Lower bounds from spin-reflection positivity for cyclooctatetraene in the Hubbard model

The molecule is C₈H₈, with the SMILES C1=CC=CC=CC=C1. Its eight carbons, numbered in that order, have one π orbital each, and the eight bonds are 1–2–…–8 and 1–8. The Hamiltonian is H = −t Σ hᵢⱼ + U Σ nᵢ↑nᵢ↓, where hᵢⱼ = Σσ (c†ᵢσ cⱼσ + h.c.) hops along a bond. Here t = 1 and U = 1.5, so energies are in units of t.

E(M) is the lowest energy of this finite lattice model with eight π electrons and Sᶻ = M, that is, with total spin at least M. We certify these energies and the spin gap.

Bounds are rounded outwards (lower ones down, upper ones up), unless marked ≈. Differences and percentages come from the printed numbers.

Atoms 1, 3, 5 and 7 form one sublattice, against four in the other, and we start from half the difference, M = 0. Exchange particles and holes for the down spins, with a sign on one sublattice. A state becomes a 70×70 matrix W, indexed by the occupations a of four up electrons and b of four down holes. H acts as L(W) = TW + WT + D∘W, where T is the spinless hopping, ∘ multiplies entries, and D(a, b) = 6 − 1.5a·b. The cross term is minus a Gram matrix.

Replacing a Hermitian W by |W| can't raise that term and changes no other, so some lowest state has W₀ ⪰ 0 (Lieb). If W ≻ 0 and L(W) ⪰ eW, then E(0) tr(W₀W) = tr(W₀L(W)) ≥ e tr(W₀W). This matrix form of Barta's bound needs only 70×70 factorizations for 4,900 amplitudes. The Hückel levels are ±2, ±1.414 (twice) and 0 (twice). W = 1 has L(W) = 2T, so the lowest four give e ≈ 2×(−4.828) = −9.656. The best determinant found gives −6.94786 and a converged Lanczos vector −7.22239. Errors below are measured from the latter, as shares of the correlation energy between the two, 0.27453.

The matrix exp(−βT) is a projected spin-density-wave state, and multiplying its entries by exp(−gD), a Gutzwiller factor, keeps it positive. With tr W² = 1 and δ = 10⁻⁷ added to the diagonal, the largest e and the Rayleigh quotient bracket E(0) (a dash is below −100):

β | g = 0 | g = 0.05 | g = 0.1 | g = 0.2 | g = 0.3
0.3 | [−8.19, −4.4] | [−8.3, −4.2] | [−8.4, −3.9] | [−8.5, −3.5] | [−8.6, −3.1]
0.5 | [−7.72, −6.0] | [−7.79, −5.8] | [−7.87, −5.6] | [−8.02, −5.1] | [−8.17, −4.6]
0.7 | [−8.6, −6.72] | [−7.57, −6.63] | [−7.60, −6.51] | [−7.74, −6.1] | [−7.90, −5.7]
1.5 | [–, −7.00] | [−33, −7.10] | [−14.0, −7.170] | [−7.41, −7.163] | [−7.53, −6.99]
3 | [–, −6.86] | [−49, −7.01] | [−24, −7.11] | [−15.2, −7.197] | [−12.2, −7.10]
10 | [–, −6.84] | [−57, −6.99] | [−34, −7.10] | [−20, −7.190] | [−14.2, −7.11]

The best lower bound here, at β = 1.5 and g = 0.2, errs by 68%, and the best upper bound, at β = 3 and g = 0.2, by 9.2%. The latter state's own lower bound is worse than that of W = 1. Lanczos vectors grown from W = 1 needn't be positive, so δ is tuned for their lower bounds.

steps | least eigenvalue of W | δ | E(0) ≥ | error | E(0) ≤ | error
4 | −0.02 | 0.1 | −7.78 | 203% | −6.564 | 240%
8 | −0.002 | 0.01 | −7.313 | 33% | −7.2175 | 1.8%
12 | 3×10⁻⁴ | 0.001 | −7.2269 | 1.6% | −7.22238 | 0.0036%

After 32 Lanczos steps, W's eigenvalues begin 0.683, 0.683, 0.098, 0.098 and 0.098. With δ = 10⁻⁷ it proves −7.22240 ≤ E(0) ≤ −7.22239, in 0.02 s. Other sectors go the same way.

M | size of W | free electrons | E(M) ≥ | E(M) ≤ | E(M) − E(M − 1)
0 | 70 | −9.656 | −7.2224 | −7.2223 | –
1 | 56 | −9.656 | −7.1208 | −7.1207 | [0.1015, 0.1017]
2 | 28 | −6.828 | −5.0321 | −5.0320 | [2.0886, 2.0888]
3 | 8 | −4.000 | −2.8196 | −2.8195 | [2.2124, 2.2126]
4 | 1 | 0.000 | 0.0000 | 0.0000 | [2.8195, 2.8196]

So the ground state is a singlet, and the lowest state of higher spin is 0.1015 to 0.1017 above it, against 0.000 for free electrons.